Band bottom of a body-centred tetragonal array of quantum dots with space group I4/mmm

A particle in the infinite continuum has H = −∇²/(4π²) + V. The cell is spanned by perpendicular vectors of lengths 1, 1 and 1.5, with the extra translation (1/2, 1/2, 1/2). With centres in fractional coordinates, V = −0.6 in a ball of radius 0.37 centred at (0, 0, 0); and V = 0 elsewhere. Bound its least energy E₀.

Bounds are rounded outwards (lower ones down, upper ones up), and each term in a sum's upper bound is rounded up. Percentage widths come from the printed numbers.

The balls fill f = 2×(4π/3)×0.37³/1.5 ≈ 0.2829 of the cell. So ⟨V⟩ ≈ −0.16974, its variance is σ² ≈ 0.07303, and −0.6 ≤ E₀ ≤ −0.1697. Wave vectors are listed in the reciprocal basis, so exp(2πi G·r) is periodic for integers G = (h, j, l) with h + j + l even, and |G|² = h² + j² + (4/9)l². The ground state is periodic, and every wave but the constant has kinetic energy t = |G|² ≥ 13/9. Temple's bound is ⟨V⟩ − σ²/(13/9 − 0.6 − ⟨V⟩) ≥ −0.2418. Capping all those t at 13/9 lowers H to 13/9 + V minus 13/9 times the projector on the constant. So E is a lower bound if 13/9 + V − E is positive, with harmonic mean at least 13/9. At E = −0.2286 that mean is 1/(0.2829/(13/9 − 0.3714) + 0.7171/(13/9 + 0.2286)) ≈ 1.44454.

The Fourier coefficients are V(G) = V f F S, where F = 3(sin x − x cos x)/x³ at x = 2π|G| × radius, and S is the mean of exp(−2πi G·r) over the centres. Let w sum |V(G)|² over a set of equivalent G, so that by Parseval the w total σ². Off the constant, H ≥ t − 0.6, so by the Schur complement any E below 38/45 with Σ w/(t − 0.6 − E) ≤ ⟨V⟩ − E is a lower bound. Try E = −0.2184, with F and w calculated from unrounded values:

G | count | t | x | F | S | w | w/(t − 0.3816) ≤
(1, 0, 1) | 8 | 13/9 | 2.79 | 0.408 | 1 | 0.03840 | 0.03613
(0, 0, 2) | 2 | 16/9 | 3.10 | 0.316 | 1 | 0.005761 | 0.00413
(1, 1, 0) | 4 | 2 | 3.29 | 0.262 | 1 | 0.007929 | 0.00490
(1, 1, 2) | 8 | 34/9 | 4.52 | −0.004 | 1 | 3.00×10⁻⁶ | 0.00001
(2, 0, 0) | 4 | 4 | 4.65 | −0.021 | 1 | 5.12×10⁻⁵ | 0.00002
(1, 0, 3) | 8 | 5 | 5.20 | −0.071 | 1 | 0.00115 | 0.00025
(2, 1, 1) | 16 | 49/9 | 5.42 | −0.081 | 1 | 0.00301 | 0.00060
(2, 0, 2) | 8 | 52/9 | 5.59 | −0.085 | 1 | 0.00166 | 0.00031

The remaining 0.01507, or 21% of σ², has t ≥ 64/9 and adds at most 0.00224. The total, 0.04859, is under ⟨V⟩ − E ≥ 0.04866, so E₀ ≥ −0.2184, which beats −0.2286.

In real space, cut out a ball of radius 0.5 around each dot, with a free (Neumann) wall, which can only lower the energy. These don't overlap, and H ≥ 0 between them. At E = −0.2742 the radial solution sin(qr)/r has q ≈ 3.586, no node, and u′/u ≈ −1.810 at r = 0.37. The outer solution, with decay rate 3.290 and no slope at the wall, has the lower value −1.811 there. Joined, they make a positive u with Hu ≥ Eu, so E₀ ≥ −0.2742, which is no better than −0.2184.

Now keep all waves below t = Λ, and write [g] for a function's matrix in them. Schur's bound subtracts ([V²] − [V]²)/(Λ − 0.6 − E) from [V]. Capping the kinetic energy at Λ replaces [V] by [1/(Λ + V − E)]⁻¹ − Λ + E, since a positive g is at least [1/g]⁻¹. Either way, E is a lower bound if t plus that matrix has no eigenvalue below E.

waves | Λ | Ritz (upper) | Schur | capped | width/(⟨V⟩ − E₀) | time
1 | 13/9 | −0.169 | −0.238 | −0.229 | 147% | 2 ms
15 | 34/9 | −0.2088 | −0.2152 | −0.2148 | 15% | 3 ms
59 | 64/9 | −0.2097 | −0.2123 | −0.2122 | 6.1% | 6 ms
153 | 121/9 | −0.21015 | −0.21118 | −0.21116 | 2.5% | 29 ms
379 | 229/9 | −0.21038 | −0.21077 | −0.21076 | 0.93% | 0.2 s
975 | 421/9 | −0.21047 | −0.21062 | −0.21062 | 0.37% | 2.2 s

So −0.21062 ≤ E₀ ≤ −0.21047. From 153 waves on, the width falls about as Λ^−1.5. The Ritz state has kinetic energy 0.046, and 43% of its weight in the balls, which fill 28%.

Second-order perturbation theory has Σw/t ≈ 0.02658 + 0.00324 + 0.00396 + 8×10⁻⁷ + 0.00001 + 0.00023 + 0.00055 + 0.00029, plus at most 0.00212. Its energy, in [−0.2068, −0.2046], is provably too high.

At other strengths:

V scaled by | ⟨V⟩ | capped, one wave | E₀ from 379 waves
−1 | 0.1697 | 0.1279 | [0.13910, 0.13942]
0.25 | −0.0424 | −0.0458 | [−0.04476, −0.04473]
1 | −0.1697 | −0.2286 | [−0.21076, −0.21038]
4 | −0.6790 | −1.5774 | [−1.3947, −1.3901]